Young-diagram inequalities for the SU(4) orthogonal-dimer chain

For each n ∈ ℤ, the sites aₙ, bₙ, cₙ and dₙ have four states (colours), P swaps two sites, and

H = Σₙ [4 [P(aₙ, bₙ) + P(aₙ, cₙ) + P(bₙ, dₙ) + P(cₙ, dₙ)] − P(bₙ, cₙ) − P(dₙ, aₙ₊₁)].

Bound the ground-state energy per cell, e, in exact rationals.

Bounds and percentage ranges are rounded outwards (lower ends down, upper ends up). The gap and percentages come from the printed bounds.

Averaged over n, let x = ⟨P(aₙ, bₙ) + P(aₙ, cₙ) + P(bₙ, dₙ) + P(cₙ, dₙ)⟩/4, y = ⟨P(bₙ, cₙ)⟩ and z = ⟨P(dₙ, aₙ₊₁)⟩, so that e = 16x − y − z. A block here is two groups of sites, with one coupling inside each and one between them. The sum P(A) of all swaps in a group equals Σ(column − row) over the boxes of its Young diagram, which has at most four rows and is written by row lengths. The swaps across are P(A; B) = P(A ∪ B) − P(A) − P(B), and α⊗β → γ gives the diagrams of A, B and A ∪ B. A block's lowest level, averaged over its images under the lattice's symmetries, is a linear inequality on the means, and a linear program combines these.

Single bonds give x ≥ −1, y ≤ 1 and z ≤ 1, so e ≥ −16 − 1 − 1 = −18.

Blocks of three sites:
- 2P(b₁, c₁; a₁) − P(b₁, c₁) is least for [11]⊗[1] → [111], at 2(−3 + 1) − (−1) = −3, tied with [2]⊗[1] → [21], so 4x − y ≥ −3 (the last optimum had −5).
Then e = 12x + (4x − y) − z ≥ −12 − 3 − 1 = −16. An optimal point is x = −1, y = −1, z = 1. Such blocks of four, five or six gain nothing in x, y and z alone.

All two-group blocks of up to six among seven consecutive sites (ordered a₁, b₁, c₁, d₁, a₂, …), with 11 unknowns, stay at −16.

From above, take products of antisymmetrized blocks. A swap is −1 inside one, and between blocks its mean is the chance of equal colours. Periods of 1, 2 and 3 cells were searched.
- Single sites, repeated every cell: give colour 1 to a₁, d₁ and colour 2 to b₁, c₁. Then x = 0, y = 1 and z = 1, so e ≤ −2.
- Pairs, repeated every two cells: antisymmetrize a₁b₁ in colours {1, 2}, c₁d₁ in colours {3, 4}, a₂b₂ in colours {3, 4} and c₂d₂ in colours {1, 2}. Then x = (−4×1 + 4×0)/8 = −1/2, y = 0 and z = 1/2, so e ≤ −17/2 = −8.5.
- Up to four sites, repeated every cell: antisymmetrize a₁b₁c₁d₁ in a singlet. Then x = −1, y = −1 and z = 1/4, so e ≤ −61/4 = −15.25.

Numerically, weighted clusters of 8 sites certify e ≥ −15.3052 (0.4 s for the best cluster tried), and a matrix-product state of bond dimension 32 certifies e ≤ −15.2952 (3 s). The gap between the rational bounds −16 and −61/4 is 0.750, about 4.0% of the best upper bound's depth below the infinite-temperature energy of 3.5. By the numerical bounds, the rational lower bound's own error is 92 to 94% of that gap.

The matrix-product state has x = −0.9973, y = −1.0000 and z = 0.3391 (uncertified). Its excess over −16 is the sum of each inequality's slack times its multiplier:

inequality | slack | multiplier | product
x ≥ −1 | 0.0027 | 12 | 0.0324
4x − y ≥ −3 | 0.0108 | 1 | 0.0108
z ≤ 1 | 0.6609 | 1 | 0.6609

These products, from the rounded means, add up to 0.7041.

With coupling J on the y and z bonds, e = 16x + Jy + Jz. The inequalities above give:

J | optimal x, y, z | e ≥
−16 to −4 | −1/2, 1, 1 | −8 + 2J
−4 to 0 | −1, −1, 1 | −16